A donor in a prolate valley and a parabolic well

The masses along x, y and z are 1, 1 and 20. In effective atomic units H = ½p_x² + ½p_y² + 0.025p_z² + 0.025z² − 1/r. Enclose E, the second level with L_z = m = 0 and even parity under z → −z, in the 3D continuum.

Bounds are rounded outwards (lower ones down, upper ones up). Gaps and percentages come from the printed numbers.

Without the attraction the spectrum starts at E₀ = 0.025, the zero-point energy of the well.

Lowering every inverse mass to 0.05 and dropping the harmonic term leaves a Coulomb level with n = 2, so E ≥ −1/(2·0.05·2²) ≥ −2.5000.

To prove E ≥ ε, show that H − ε has at most one negative eigenvalue. For a share t of the kinetic energy, write H − ε = [t(p² + λ²)/2 − 1/r] + W. The bracket is diagonal in the Sturmians, which are Coulomb functions with the common exponent λ and ⟨1/r⟩ = 1. Its entries are tλn − 1, with n = radial nodes + ℓ + 1, so only the first few are negative. W is a sum of squares ‖Xψ‖². Projecting each Xψ on a few Sturmians can only lower it, and leaves a finite matrix (Bazley–Fox).

Take t = 0.05, λ = 6.9 and ε = −1.1903, so that W = 0.475(p_x² + p_y²) + 0.025z² + 0.00005. Drop the last term, which is positive. Let c₁ to c₈ be ψ's coefficients on (nℓ) = 1s, 2s, 3s, 3d, 4s, 4d, 5s, 5d. The bracket is nonnegative on all others, and on these it gives
  −0.655c₁² − 0.31c₂² + 0.035c₃² + 0.035c₄² + 0.38c₅² + 0.38c₆² + 0.725c₇² + 0.725c₈².
Projected on n ≤ 3, the term in p_x² + p_y² adds
  1.967(c₁ + (√2/3)c₂ − (√3/3)c₃ + (√6/3)c₄ − (1/3)c₅ + (1/3)c₆)²
  + 2.185(c₂ − (√2/2)c₅ + (√2/2)c₆)².
The term in z² adds
  7.610e-5(c₁ − (3√2/2)c₂ + √3 c₃ + √6 c₄ − (1/2)c₅ − c₆)²
  + 1.903e-4(c₂ − √6 c₃ − 1.386c₄ + (3√2/2)c₅ + (9√2/5)c₆ − (√10/5)c₇ − (2√7/5)c₈)².
The sum has the diagonal 1.31, 2.31, 0.692, 1.35, 1.69, 1.69, 0.725, 0.725. Eliminating c₈ down to c₁ gives the pivots 0.725, 0.725, 1.69, 0.678, 1.16, 0.055, 0.014, −0.621. With only one negative pivot, E ≥ −1.1903.

Now every square is projected on n ≤ N + 1 and ℓ ≤ max ℓ + 1. The upper bound is Rayleigh–Ritz's on n ≤ N, with its own λ, and both are checked in interval arithmetic.
N | max ℓ | functions | λ | t | lower | upper | gap/binding | seconds, given λ
2 | 1 | 2 | 7 | 0.048 | −1.27 | −0.05 | 3.1 | 0.07
3 | 2 | 4 | 6.5 | 0.049 | −1.20 | −0.12 | 2.8 | 0.05
5 | 4 | 9 | 5 | 0.049 | −0.76 | −0.25 | 1.3 | 0.06
7 | 6 | 16 | 5 | 0.041 | −0.52 | −0.317 | 0.52 | 0.06
10 | 9 | 30 | 4 | 0.049 | −0.400 | −0.347 | 0.14 | 0.08
14 | 13 | 56 | 5 | 0.03 | −0.3729 | −0.3632 | 0.025 | 0.07
20 | 17 | 108 | 5 | 0.03 | −0.36781 | −0.36634 | 0.0038 | 0.09
28 | 21 | 198 | 6 | 0.021 | −0.36706 | −0.366809 | 6.4e-4 | 0.1
40 | 27 | 378 | 8 | 0.012 | −0.366914 | −0.366878 | 9.2e-5 | 0.3
55 | 35 | 684 | 10 | 0.0077 | −0.3668928 | −0.3668850 | 2.0e-5 | 1
λ and t are only roughly tuned in each row, so a row can do worse than an earlier bound. The binding energy obeys 0.3918850 ≤ E₀ − E ≤ 0.3918928, and relative gaps use its lower end. The earlier lower bounds fall short of the best upper one by 544% (heaviest mass) and 210% (the worked projection).

At N = 28 and ε = −0.36706, W = 0.4895(p_x² + p_y²) + 0.0145|p_z − iz|² + 0.0105z² + 0.00356. Without the term in p_x² + p_y², the bound is −4.6; without |p_z − iz|², the bound is −0.51; without z², the bound is −0.3750.

Keeping only the lowest angular momenta, at N = 28 and the same λ, with t searched afresh:
max ℓ | its weight in ψ at N = 55 (uncertified) | lower | upper
0 | 0.6134 | −0.98 | −0.06
2 | 0.2060 | −0.66 | −0.21
4 | 0.1037 | −0.51 | −0.291
6 | 0.0466 | −0.423 | −0.331
8 | 0.0189 | −0.388 | −0.351

The best Ritz function's moments (uncertified) are ⟨1/r⟩ ≈ 0.807, ⟨x² + y²⟩ ≈ 3.24, ⟨z²⟩ ≈ 0.735, ⟨p_x² + p_y²⟩ ≈ 0.521 and ⟨p_z²⟩ ≈ 6.46.

Other levels, bounded the same way:
sector | level | lower | upper | level − E ≥ | ≤
m = 1, even in z | 1 | −0.17464 | −0.17463 | 0.19224 | 0.19227
m = 2, even in z | 1 | −0.05341 | −0.05315 | 0.31347 | 0.31375
m = 0, even in z | 1 | −1.05017 | −1.05012 | −0.68329 | −0.68322

Varying the coefficient of z²:
coefficient of z² | E₀ | binding at least | at most
0.004 | 0.01 | 0.39319 | 0.39323
0.016 | 0.02 | 0.39364 | 0.39368
0.025 | 0.025 | 0.39188 | 0.39190
0.064 | 0.04 | 0.38034 | 0.38040
So the binding energy isn't monotonic in it.